Moment bounds for ions of spin 1/2 and 3/2 joined by a ligand at 120°

The cluster has six orbitals and eight electrons, with model parameters in eV:
- ion A: orbital d₁ at ε = 1; U = 4
- ligand L: orbitals x and y at ε = −6; U = 4, J = 1.2
- ion B: orbitals d₁, d₂ and d₃ at ε = −3.8; U = 4, J = 0.8
Each atom has Σ εᵢnᵢ + U Σ nᵢ↑nᵢ↓, plus Kanamori's (U − 5J/2)nᵢnⱼ − 2J Sᵢ·Sⱼ + J(c†ᵢ↑c†ᵢ↓cⱼ↓cⱼ↑ + h.c.) for each pair of its orbitals. The hopping −t Σσ (c†ᵢσ cⱼσ + h.c.) has t = 0.69 for A(d₁)–L(x); t = −0.69 for B(d₁)–L(x); t = 0.4 for A(d₁)–L(y) and B(d₁)–L(y).

E(S) is this finite model's lowest energy with total spin S, measured from −17.6 eV, the rounded minimum without hopping. Do high-degree operators on single atoms or bilinears between atoms give the better lower bound?

Bounds are rounded outwards (lower ones down, upper ones up). Gaps and percentages come from the printed numbers, and those marked ≤ are rounded up.

Writing n(s) for n electrons with spin s, the interacting atoms have these lowest energies at and near their fillings:
- A: 0(0) at 0; 1(1/2) at 1; 2(0) at 6
- L: 2(0) at −9.2; 2(1) at −11.6; 3(1/2) at −12; 4(0) at −12
- B: 2(0) at −4.4; 2(1) at −6; 3(1/2) at −4.2; 3(3/2) at −6.6; 4(0) at 0; 4(1) at −1.6

Without hopping, a lowest state has 1(1/2) on A, 4(0) on L and 3(3/2) on B, at 1 − 12 − 6.6. With it, numerical eigenvectors give E(0) ≤ 2.0409, E(1) ≤ −0.24967 and E(2) ≤ −0.24673. For certified lower bounds we minimize ⟨H⟩ over symmetric moments that make ⟨X†Y⟩ positive semidefinite for X and Y in one list for the whole cluster, in a state annihilated by Σnᵢ − 8, by the total Sᶻ − S and S⁺, and by operators that lead to an impossible sector. The list always has 1, c, c† and the bilinears within each atom.

One route adds the bilinears between atoms, which gives the D, Q and G conditions. The other makes each interacting atom's density matrix positive, and adds the spin-½ parts of its cubic operators c†cc and quintic ones c†c†ccc, with adjoints, in which just one orbital, a hopping one, appears an odd number of times. For example, with L's orbitals numbered in order, the commutator of c₁↑ with that atom's energy is −6c₁↑ + 4n₁↓c₁↑ + 0.4n₂↑c₁↑ + 1.6n₂↓c₁↑ − 1.2S⁻₂c₁↓ + 1.2c†₁↓c₂↓c₂↑. Spin dressing adds Sᶻc↑ + S⁻c↓, with an ion's spin and another atom's hopping electron.

constraints | moments for each S | seconds | E(1) ≥ | E(2) ≥ | gap/|E(1)|
atomic density matrices | 165, 165 | 0.7 | −0.3213 | −0.24690 | 29%
those + cubic | 315, 315 | 1.7 | −0.2529 | −0.24674 | 1.3%
those + cubic + quintic | 827, 827 | 11 | −0.2528 | −0.24674 | 1.3%
DQG | 278, 278 | 0.5 | −0.24968 | −0.24674 | ≤0.01%
DQG + atomic density matrices | 323, 323 | 1.1 | −0.24968 | −0.24674 | ≤0.01%
both routes | 923, 923 | 8.9 | −0.24968 | −0.24674 | ≤0.01%
both + spin dressing | 1227, 1227 | 30 | −0.24968 | −0.24674 | ≤0.01%

For the triplet, which hopping takes down to −0.250 eV, DQG ends within 0.01 meV, while the atomic route leaves 3.13 meV. The trial states put the quintet 2.94 meV above the triplet, and the table proves at least 2.93 meV. These are some uncertified optimal moments for S = 1, each rounded on its own, where a hop is Σσ (c†c + h.c.).

mean of | first row | with cubic | DQG | last row | trial state, symmetrized
electrons in A(d₁) | 1.000 | 1.015 | 1.024 | 1.024 | 1.024
electrons in L(x) | 1.941 | 1.962 | 1.964 | 1.964 | 1.964
electrons in L(y) | 1.994 | 1.988 | 1.989 | 1.989 | 1.989
electrons in B(d₁) | 1.000 | 1.023 | 1.024 | 1.024 | 1.024
electrons in B(d₂) | 1.032 | 1.006 | 1.000 | 1.000 | 1.000
spin squared on A | 0.750 | 0.738 | 0.732 | 0.732 | 0.732
spin squared on B | 3.633 | 3.689 | 3.708 | 3.708 | 3.708
hop A(d₁)–L(x) | 0.429 | 0.281 | 0.271 | 0.271 | 0.271
hop A(d₁)–L(y) | 0.073 | 0.149 | 0.146 | 0.146 | 0.146
hop L(x)–B(d₁) | −0.425 | −0.276 | −0.271 | −0.271 | −0.271
hop L(y)–B(d₁) | 0.070 | 0.147 | 0.145 | 0.145 | 0.145
spin product of A and B | −1.176 | −1.204 | −1.210 | −1.210 | −1.210

Scaling every hopping changes the comparison as follows, leaving out S = 2 (within 1 meV throughout).

S | factor | E(S) ≤ | with cubic | gap | DQG | gap
1 | 0.25 | −0.015882 | −0.015897 | 0.094% | −0.015884 | ≤0.02%
1 | 0.5 | −0.063300 | −0.06352 | 0.35% | −0.063301 | ≤0.01%
1 | 2 | −0.95144 | −0.9949 | 4.6% | −0.95145 | ≤0.01%
1 | 4 | −3.32887 | −3.652 | 9.7% | −3.32888 | ≤0.01%